An infinite flat honeycomb sheet of BP, with a cell of 6.1 bohr and model ions

The sheet has two axes of 6.1 bohr at 120°, and each cell holds B at (1/3, 2/3, 0) and P at (2/3, 1/3, 0), given as two fractions of those axes and a height z in bohr. The atoms are clamped model ions, with Z = 3, r_c = 0.9 for B, and Z = 5, r_c = 0.9 for P. They repel as point charges, and attract an electron by −Z[erf(2r/r_c + 2) + erf(2r/r_c − 2)]/2r. Electrons, N = 8 per cell, move in all of three-dimensional space with kinetic energy p²/2 and repulsion 1/r (atomic units). Bound the ground-state energy per cell, e, in the limit of large periodic supercells.

Bounds are rounded outwards (lower ones down, upper ones up). Gaps and percentages come from the printed numbers.

From below. Replace the repulsion by erf(r/s)/r with s = 1.5, which is smaller and has a positive Fourier transform. Its energy then lies above its tangent at any reference charge (Onsager). Neutralize each ion by Gaussian clouds ∝ exp(−r²/w²), with the charges B 1.7 (w = 1.8) + 1.3 (w = 2.2); P 5 (w = 1.8). The electrons become independent, and a cloud of charge q adds q erf(r/√(w² + s²))/r to its ion's potential, which makes it short-ranged:

r | 0.4 | 0.9 | 2 | 3 | 4
B | 0.92 | −0.36 | −0.38 | −0.088 | −0.018
P | 1.7 | −0.48 | −0.57 | −0.12 | −0.020

The constants per cell are −N/(s√π) = −3.009 for the electrons' self-energy, −6.378 for the clouds', and 1.418 from the leftover repulsions Σqq′ erfc(d/√(w² + w′² + s²))/d between sites at distance d. They come from these pairs, at unrounded d:

pair | d | number per cell | energy
B–P | 3.522 | 3 | 1.336
B–B | 6.100 | 3 | 0.031
P–P | 6.100 | 3 | 0.043
B–P | 7.044 | 3 | 0.008
others | – | – | 0.0002

Neumann walls can only lower the levels, so cut space at a centred slab of thickness 11. Outside it the potential exceeds −0.0020, so nothing there lies below the Fermi level, −0.0598. Each screened ion's potential is negative from the walls on, so adding its mirror images lowers the potential inside and makes it periodic. Those bands are certified with 913 cosine and plane waves, where a Schur complement for the others costs 0.0024, and on 121 k-points, where concavity in k costs 0.016. With both allowances they sum to at least −2.425, and the occupied ones, with all but the farthest waves' part of that complement, are:

band | parity | near k = 0 | sampled range | electrons | energy
1 | even in z | −0.646 | −0.646 to −0.507 | 2 | −1.139
2 | even in z | −0.082 | −0.412 to −0.082 | 2 | −0.644
3 | even in z | −0.082 | −0.289 to −0.082 | 2 | −0.377
4 | odd in z | −0.203 | −0.203 to −0.060 | 2 | −0.249
The energies total −2.409. Concavity, the farthest waves and rounding take off another 0.016.

From above. Take Bloch orbitals that vanish on the walls (840 waves, periodic parts frozen around each of 36 k-points). Confining the electric field to the slab can only raise its energy (Thomson), which bounds the electrostatics by an Ewald sum over mirror images, whose cores only repel. The freezing damps exchange at separation r by no more than a factor 1 − (r/17)², and what lies beyond is negative and dropped.

trial state | kinetic | ions and Hartree ≤ | exchange ≤ | e ≤ | time
unpolarized | 3.694 | −9.478 | −2.319 | −8.10 | 5 s

The lower bound depends on the clouds as follows, each with its own s. The sums list the three constants in the order above, and gaps are relative to the trial state's exchange energy.

clouds | s | constants + bands | e ≥ | gap to −8.10, over 2.319 | time
points (w = 0) | 2.3 | −1.962 − 8.340 + 0.391 − 1.884 | −11.80 | 160% | 1 s
B 3 (w = 2); P 5 (w = 1.8) | 1.5 | −3.009 − 6.360 + 1.436 − 2.460 | −10.40 | 99% | 1 s
B 1.7 (w = 1.8) + 1.3 (w = 2.2); P 5 (w = 1.8) | 1.5 | −3.009 − 6.378 + 1.418 − 2.425 | −10.40 | 99% | 0.9 s

At fixed clouds, s trades two losses, measured here in the best trial state: the dropped repulsion erfc(r/s)/r, mirror images included, and the energy of the density's fluctuations about its mean.

s | dropped repulsion | fluctuations | constants + bands | e ≥
0.68 | 0.186 | 4.48 | −6.638 − 7.125 + 0.944 − 0.600 | −13.42
1 | 0.411 | 2.51 | −4.514 − 6.873 + 1.083 − 1.001 | −11.31
1.5 | 0.954 | 1.25 | −3.009 − 6.378 + 1.418 − 2.425 | −10.40
1.9 | 1.55 | 0.808 | −2.376 − 5.945 + 1.798 − 4.071 | −10.60
2.2 | 2.08 | 0.608 | −2.052 − 5.621 + 2.149 − 5.467 | −11.00

The walls can also be moved in. The spreads are the electrons' uncertified rms z.

slab | potential outside ≥ | e ≥ (Neumann) | spread | e ≤ (Dirichlet) | spread
7 | −0.092 | −10.52 | some at the floor | −7.92 | 1.21
9 | −0.016 | −10.42 | 1.38 | −8.07 | 1.32
11 | −0.0020 | −10.40 | 1.37 | −8.10 | 1.36

So −10.40 ≤ e ≤ −8.10, a gap of 0.288 per electron. Per cell it is 99% of the trial exchange energy and 28% of the upper bound's size. Narrowing the slab to 7 costs 0.12 below and 0.18 above, and there the proved floor outside, which is not sharp, limits the Fermi level. At s = 1.5 the two losses make up 41.5% and 54.3% of the gap, and the band sum's allowances 0.8%, which leaves 3.4% for the rest.